Keeping one direction of a positive remainder for a linear rotor in an axial field

(a) A linear rotor has H = L² + V with V = −10 cos²θ − cos⁴θ, in units of its rotational constant. E₀ is its lowest energy with L_z = 2. Compare V with a solvable potential, then improve that bound by the Cauchy–Schwarz inequality.
(b) As in (a), with V = −10 cos²θ − 2 cos⁴θ.
(c) As in (a), with V = −10 cos²θ − 4 cos⁴θ.

Bounds are rounded outwards (lower ones down, upper ones up). Percentages come from the rounded numbers as printed.

(a) Writing ψ = f(θ) sin²θ e^(2iϕ) turns H into −∇² + V on f, where ∇²f = f″ + 5f′ cot θ, with weight sin⁵θ, and V gains the constant 6. With c = cos θ ∈ [−1, 1] and the constant 6 included, V = −c⁴ − 10c² + 6.

Without V, H₀ has the levels n(n + 5), with φ = 1 at energy e₀ = 0 and a gap Δ = 6 above it. The remainder P = V + 5 is nonnegative,
  V + 5 = −c⁴ − 10c² + 11 = (1 − c²)(c² + 11) ≥ 0
and dropping it gives E₀ ≥ −5.

Keep instead P ≥ |Pφ⟩⟨Pφ|/⟨P⟩ and H₀ ≥ e₀ + Δ(1 − |φ⟩⟨φ|). Their sum exceeds e₀ by at least the lower eigenvalue δ of a 2 × 2 matrix on the span of φ and Pφ, with trace Δ + ⟨P²⟩/⟨P⟩ and determinant Δ⟨P⟩. Averaging over the normalized measure, ⟨cⁿ⁺²⟩/⟨cⁿ⟩ = (n + 1)/(n + 7) and odd moments vanish, so ⟨c²⟩ = 1/7, ⟨c⁴⟩ = 1/21, ⟨c⁶⟩ = 5/231 and ⟨c⁸⟩ = 5/429. Then
  ⟨P⟩ = ⟨−c⁴ − 10c² + 11⟩ = −1/21 − 10/7 + 11 = 200/21
  ⟨P²⟩ = ⟨c⁸ + 20c⁶ + 78c⁴ − 220c² + 121⟩ = 5/429 + 100/231 + 26/7 − 220/7 + 121 = 93824/1001
  trace = 6 + (93824/1001)/(200/21) = 56634/3575 and determinant = 400/7
so E₀ ≥ −5 + δ = −5 + 28317/3575 − √((28317/3575)² − 400/7) > 0.555. From above, φ itself gives E₀ ≤ −5 + 200/21 = 95/21 < 4.524.

Take f = 1 + c²/2 + c⁴/2, so that f′ = (−2c³ − c) sin θ. With ⟨c¹⁰⟩ = 1/143 and ⟨c¹²⟩ = 1/221 as well,
  norm = ⟨c⁸/4 + c⁶/2 + 5c⁴/4 + c² + 1⟩ = 5/1716 + 5/462 + 5/84 + 1/7 + 1 = 332/273
  kinetic = ⟨−4c⁸ + 3c⁴ + c²⟩ = −20/429 + 1/7 + 1/7 = 718/3003
  potential = ⟨−c¹²/4 − 3c¹⁰ − 19c⁸/4 − 21c⁶/2 − 7c⁴/2 − 4c² + 6⟩ = −1/884 − 3/143 − 95/1716 − 5/22 − 1/6 − 4/7 + 6 = 84356/17017
and E₀ ≤ (718/3003 + 84356/17017)/(332/273) < 4.273.

So 0.555 ≤ E₀ ≤ 4.273, a gap of 24% of the height above the bottom of the well (15.3). Numerically (uncertified) E₀ ≈ 4.2554. On the same scale the lower bounds −5.000 and 0.555 miss it by 60% and 24%, and the upper bounds 4.524 and 4.273 by 1.8% and 0.12%. The projection recovers 60% of what dropping P lost. Temple's inequality can't use this φ and this gap, because ⟨P⟩ ≥ Δ.

(b) With c = cos θ ∈ [−1, 1] and the constant 6 included, V = −2c⁴ − 10c² + 6.

Without V, H₀ has the levels n(n + 5), with φ = 1 at energy e₀ = 0 and a gap Δ = 6 above it. The remainder P = V + 6 is nonnegative,
  V + 6 = −2c⁴ − 10c² + 12 = (1 − c²)(2c² + 12) ≥ 0
and dropping it gives E₀ ≥ −6.

Averaging over the normalized measure, ⟨cⁿ⁺²⟩/⟨cⁿ⟩ = (n + 1)/(n + 7) and odd moments vanish, so ⟨c²⟩ = 1/7, ⟨c⁴⟩ = 1/21, ⟨c⁶⟩ = 5/231 and ⟨c⁸⟩ = 5/429. Then
  ⟨P⟩ = ⟨−2c⁴ − 10c² + 12⟩ = −2/21 − 10/7 + 12 = 220/21
  ⟨P²⟩ = ⟨4c⁸ + 40c⁶ + 52c⁴ − 240c² + 144⟩ = 20/429 + 200/231 + 52/21 − 240/7 + 144 = 113216/1001
  trace = 6 + (113216/1001)/(220/21) = 132102/7865 and determinant = 440/7
so E₀ ≥ −6 + δ = −6 + 66051/7865 − √((66051/7865)² − 440/7) > −0.372. From above, φ itself gives E₀ ≤ −6 + 220/21 = 94/21 < 4.477.

Take f = 1 + c² + c⁴, so that f′ = (−4c³ − 2c) sin θ. With ⟨c¹⁰⟩ = 1/143 and ⟨c¹²⟩ = 1/221 as well,
  norm = ⟨c⁸ + 2c⁶ + 3c⁴ + 2c² + 1⟩ = 5/429 + 10/231 + 1/7 + 2/7 + 1 = 135/91
  kinetic = ⟨−16c⁸ + 12c⁴ + 4c²⟩ = −80/429 + 4/7 + 4/7 = 2872/3003
  potential = ⟨−2c¹² − 14c¹⁰ − 20c⁸ − 22c⁶ − 4c⁴ + 2c² + 6⟩ = −2/221 − 14/143 − 100/429 − 10/21 − 4/21 + 2/7 + 6 = 269498/51051
and E₀ ≤ (2872/3003 + 269498/51051)/(135/91) < 4.204.

So −0.372 ≤ E₀ ≤ 4.204, a gap of 28% of the height above the bottom of the well (16.2). Numerically (uncertified) E₀ ≈ 4.1733. On the same scale the lower bounds −6.000 and −0.372 miss it by 63% and 28%, and the upper bounds 4.477 and 4.204 by 1.9% and 0.19%. The projection recovers 55% of what dropping P lost. Temple's inequality can't use this φ and this gap, because ⟨P⟩ ≥ Δ.

(c) With c = cos θ ∈ [−1, 1] and the constant 6 included, V = −4c⁴ − 10c² + 6.

Without V, H₀ has the levels n(n + 5), with φ = 1 at energy e₀ = 0 and a gap Δ = 6 above it. The remainder P = V + 8 is nonnegative,
  V + 8 = −4c⁴ − 10c² + 14 = (1 − c²)(4c² + 14) ≥ 0
and dropping it gives E₀ ≥ −8.

Averaging over the normalized measure, ⟨cⁿ⁺²⟩/⟨cⁿ⟩ = (n + 1)/(n + 7) and odd moments vanish, so ⟨c²⟩ = 1/7, ⟨c⁴⟩ = 1/21, ⟨c⁶⟩ = 5/231 and ⟨c⁸⟩ = 5/429. Then
  ⟨P⟩ = ⟨−4c⁴ − 10c² + 14⟩ = −4/21 − 10/7 + 14 = 260/21
  ⟨P²⟩ = ⟨16c⁸ + 80c⁶ − 12c⁴ − 280c² + 196⟩ = 80/429 + 400/231 − 4/7 − 40 + 196 = 157504/1001
  trace = 6 + (157504/1001)/(260/21) = 173898/9295 and determinant = 520/7
so E₀ ≥ −8 + δ = −8 + 86949/9295 − √((86949/9295)² − 520/7) > −2.29. From above, φ itself gives E₀ ≤ −8 + 260/21 = 92/21 < 4.39.

Take f = 1 + 2c⁴, so that f′ = −8c³ sin θ. With ⟨c¹⁰⟩ = 1/143 and ⟨c¹²⟩ = 1/221 as well,
  norm = ⟨4c⁸ + 4c⁴ + 1⟩ = 20/429 + 4/21 + 1 = 3715/3003
  kinetic = ⟨−64c⁸ + 64c⁶⟩ = −320/429 + 320/231 = 640/1001
  potential = ⟨−16c¹² − 40c¹⁰ + 8c⁸ − 40c⁶ + 20c⁴ − 10c² + 6⟩ = −16/221 − 40/143 + 40/429 − 200/231 + 20/21 − 10/7 + 6 = 74860/17017
and E₀ ≤ (640/1001 + 74860/17017)/(3715/3003) = 51444/12631 < 4.08.

So −2.29 ≤ E₀ ≤ 4.08, a gap of 35% of the height above the bottom of the well (18.0). Numerically (uncertified) E₀ ≈ 4.000. On the same scale the lower bounds −8.00 and −2.29 miss it by 67% and 35%, and the upper bounds 4.39 and 4.08 by 2.2% and 0.44%. The projection recovers 48% of what dropping P lost. Temple's inequality can't use this φ and this gap, because ⟨P⟩ ≥ Δ.